A band-filling lower bound for the Kondo lattice model on the triangular bilayer at n = 1

Spin-½ electrons move on an infinite two-dimensional lattice with sites A and B in each cell. Each site i also has a localized spin ½, labelled i′. Each cell's bonds, with the far end's cell offset in brackets, are of two types:
  α: A–A(1,0), B–B(1,0), A–A(0,1), B–B(0,1), A–A(1,1), B–B(1,1), with t = 1
  β (between the layers): A–B, with t = 2
Each site has seven bonds.

  H = −Σ_bonds t T_ij + Σ_sites J_K S_i·S_i′,

with T_ij = Σ_σ (c†_iσ c_jσ + h.c.), n_i = n_i↑ + n_i↓ and S_i the spin at i. Here J_K = 2. There is n = 1 electron per site, and e is the ground-state energy per site. How well does Pauli's principle for composite fermions bound e?

Bounds are rounded outwards (lower ones down, upper ones up). Gaps and percentages come from the printed numbers.

All sites are equivalent, so a ground state averaged over lattice symmetries and spin rotations has ⟨n_iσ⟩ = 1/2. Let F_i = (S_i′·σ)c_i, with σ the Pauli matrices, and y = S_i·S_i′. Summed over spin, c†F = 2y and F†F = (3/4)n_i − 2y. The mean anticommutators are 1 for c and 3/4 − 2⟨y⟩ for F, with no cross term, and ⟨y⟩ ≥ −3/4 makes the latter at most 9/4. For any μ and λ, H − (μ − 3λ/4)N is a quadratic form in (c, F), and each level ε of the hopping matrix gives it the block [[ε − μ, 0.5 + λ/2], [0.5 + λ/2, λ]]. Since 0 ≤ A†A ≤ {A, A†} for any sum A of these operators, the matching block of occupations lies between 0 and diag(1, 9/4). Its least energy f is the sum of the negative eigenvalues of that diagonal matrix times the form's block. They solve E² − τE + D = 0, with τ the product's trace and D its determinant. With both spins,
  e ≥ μ − 0.75λ + 2 avg f(ε),
where avg is the mean over the levels.

At wave vector k the levels solve ε² + (4 cos k₁ + 4 cos k₂ + 4 cos(k₁ + k₂))ε + 2 + 4 cos k₁ + 4 cos k₂ + 2 cos 2k₁ + 4 cos(k₁ + k₂) + 4 cos(k₁ − k₂) + 2 cos 2k₂ + 4 cos(2k₁ + k₂) + 4 cos(k₁ + 2k₂) + 2 cos(2k₁ + 2k₂) = 0. Let w sum the products of t over the walks of j steps from A to each site. By j:
    1: 2 on B; 1 on A(−1,−1), A(−1,0), A(0,−1), A(0,1), A(1,0), A(1,1). Σw² = 10.
    2: 10 on A; 4 on 6 sites; 2 on 12 sites; 1 on 6 sites. Σw² = 250.
    3: 44 on B; 27 on 6 sites; 12 on 13 sites including the start; 6 on 18 sites; 3 on 12 sites; 1 on 6 sites. Σw² = 8944.
    4: 250 on A; 152 on 6 sites; 108 on 6 sites; 96 on 7 sites; 58 on 6 sites; 48 on 12 sites; 24 on 12 sites; 16 on 12 sites; 12 on 6 sites; 8 on 6 sites; 6 on 6 sites; 4 on 12 sites; 1 on 6 sites. Σw² = 395098.
    5: 1412 on B; 1020 on 6 sites; 840 on A; 760 on 6 sites; 640 on 6 sites; 460 on 6 sites; 440 on 6 sites; 420 on 6 sites; 240 on 12 sites; 160 on 12 sites; 120 on 6 sites; 115 on 6 sites; 60 on 6 sites; 40 on 18 sites; 35 on 12 sites; 20 on 6 sites; 10 on 18 sites; 5 on 12 sites; 1 on 6 sites. Σw² = 19588300.
    6: 8944 on A; 6672 on 6 sites; 6240 on B; 5760 on 6 sites; 4680 on 6 sites; 3600 on 6 sites; 3375 on 6 sites; 3360 on 6 sites; 1920 on 12 sites; 1650 on 12 sites; 1250 on 6 sites; 1060 on 6 sites; 690 on 6 sites; 510 on 12 sites; 480 on 6 sites; 420 on 12 sites; 240 on 6 sites; 216 on 6 sites; 120 on 12 sites; 90 on 12 sites; 66 on 12 sites; 60 on 12 sites; 30 on 6 sites; 20 on 6 sites; 15 on 12 sites; 12 on 6 sites; 6 on 12 sites; 1 on 6 sites. Σw² ≈ 1033900000.
The moment M_j = avg ε^j is (−1)^j w at the start, and M_2j = Σw². These and longer walks give M_1 = 0, M_2 = 10, M_3 = −12, M_4 = 250, M_5 = −840, M_6 = 8944, M_7 = −47040 and M_8 = 395098. Numbers marked ≈ are rounded from exact fractions, which the later steps use.

A site's |t| add up to 8, so x = ε/8 lies in [−1, 1], and any polynomial p(x) ≤ f there gives a bound. It suffices that p ≤ 0, p ≤ τ and p² − τp + D ≥ 0, which exact root isolation confirms. The mean of x^j is M_j/8^j, shown rounded where it is long.
  μ = −0.2, λ = 0.1: τ = ε + 0.425, D = 0.225ε − 0.635625, p = −4.73x² + 4x − 0.846, and −0.275 + 2(−0.846 − 4.73 × 0.15625) gives e ≥ −3.4452.
  μ = 0, λ = 0.1: τ = ε + 0.225, D = 0.225ε − 0.680625, p = 2.746x⁴ − 0.293x³ − 5.953x² + 4.334x − 0.835, and −0.075 + 2(−0.835 − 5.953 × 0.15625 − 0.293 × (−3/128) + 2.746 × 0.061035) gives e ≥ −3.2564.
  μ = −0.1, λ = 0.1: τ = ε + 0.325, D = 0.225ε − 0.658125, p = −5.071x⁶ − 0.311x⁵ + 8.272x⁴ − 0.188x³ − 7.152x² + 4.206x − 0.72, and −0.175 + 2(−0.72 − 7.152 × 0.15625 − 0.188 × (−3/128) + 8.272 × 0.061035 − 0.311 × (−0.025635) − 5.071 × 0.034119) gives e ≥ −3.1616.
For the last, with each entry rounded from its exact value:
ε | τ | D | roots | f | p
−8 | −7.675 | −2.458 | −7.983, 0.308 | −7.983 | −8.378
−6 | −5.675 | −2.008 | −6.009, 0.334 | −6.009 | −6.030
−4 | −3.675 | −1.558 | −4.059, 0.384 | −4.059 | −4.140
−2 | −1.675 | −1.108 | −2.183, 0.508 | −2.183 | −2.184
0 | 0.325 | −0.658 | −0.665, 0.990 | −0.665 | −0.720
2 | 2.325 | −0.208 | −0.086, 2.411 | −0.086 | −0.088
4 | 4.325 | 0.242 | 0.057, 4.268 | 0 | −0.0005
6 | 6.325 | 0.692 | 0.111, 6.214 | 0 | −0.027
8 | 8.325 | 1.142 | 0.139, 8.186 | 0 | −0.964

Upper bounds come from trial states. Uncorrelated sites, filled at random so as to minimize just the on-site terms, have energy −1.5. A Fermi sea among frozen local spins (hardly any net spin) gives e ≤ −2.5828. Separate strips holding 3/7 of the bonds, in matrix-product states of bond dimension 50, give e ≤ −2.4440. A gap is the distance from a lower bound to −2.5828, relative to the energy −1.5 + 2.5828 = 1.0828 gained over the uncorrelated sites.

Higher degrees use longer walks:
highest degree allowed | μ | λ | lower bound | gap | seconds
2 | −0.2 | 0.1 | −3.4452 | 80% | 0.2
4 | 0 | 0.1 | −3.2564 | 62% | 0.2
6 | −0.1 | 0.1 | −3.1616 | 53% | 0.3
8 | 0.07 | 0.07 | −3.1225 | 50% | 0.4
12 | −0.03 | 0.08 | −3.1000 | 48% | 0.4
16 | −0.03 | 0.08 | −3.0985 | 48% | 0.6
24 | −0.03 | 0.07 | −3.0969 | 47% | 1

Bounding the two parts of H separately gives −2.5577 for the free band (at degree 24) and −1.5 for the on-site term, or −4.0577 together, a gap of 136%. The table's last row closes 65% of that. With λ = 0, which leaves out the identity for F†F, degree 24 gives −3.1344 in place of −3.0969.

Anderson's bound instead spreads one cell of H − μN over equivalent terms of an operator h on the sites A00 B00 A01 A11, numbered from 1, and takes its lowest level over all particle numbers. Sites are named by position, so B10 is site B of cell (1,0). The best weights, at μ = 1.13, round to
  h = −5.01(T_13 + T_14)/2 − 0.99 T_34 − 2 T_12 + 3.46 S_1·S_1′ + 0.31 S_2·S_2′ + 0.23(S_3·S_3′ + S_4·S_4′)/2 − 0.79 n_1 + 0.39 n_2 − 1.86(n_3 + n_4)/2.
With 0, 1, 2, … electrons the lowest levels are about 0.00, −6.62, −10.71, −11.185, −11.189, −11.183, −11.06, −9.17, −4.52. The proved minimum gives e ≥ [−11.1894 + 1.13 × 2]/2 = −4.4647. A separate certificate, not shown, has less rounded coefficients, and its own minimum over all particle numbers gives −4.4640.
Below, J_K varies, and new upper bounds are from mean-field states or uncorrelated sites.
J_K | separate parts | degree 24 | cluster | upper bound
0.5 | −2.9327 | −2.6058 | −4.2678 | −2.5302
1 | −3.3077 | −2.7279 | −4.3148 | −2.5415
2 | −4.0577 | −3.0969 | −4.4640 | −2.5828
4 | −5.5577 | −4.0992 | −4.9821 | −3.0000
8 | −8.5577 | −6.6205 | −6.9887 | −6.0000
The cluster never beats the degree-24 bound here.

Result: −3.0969 ≤ e ≤ −2.5828, a gap of 47%. The lower bound comes from band filling at degree 24, by a separate certificate that is not shown.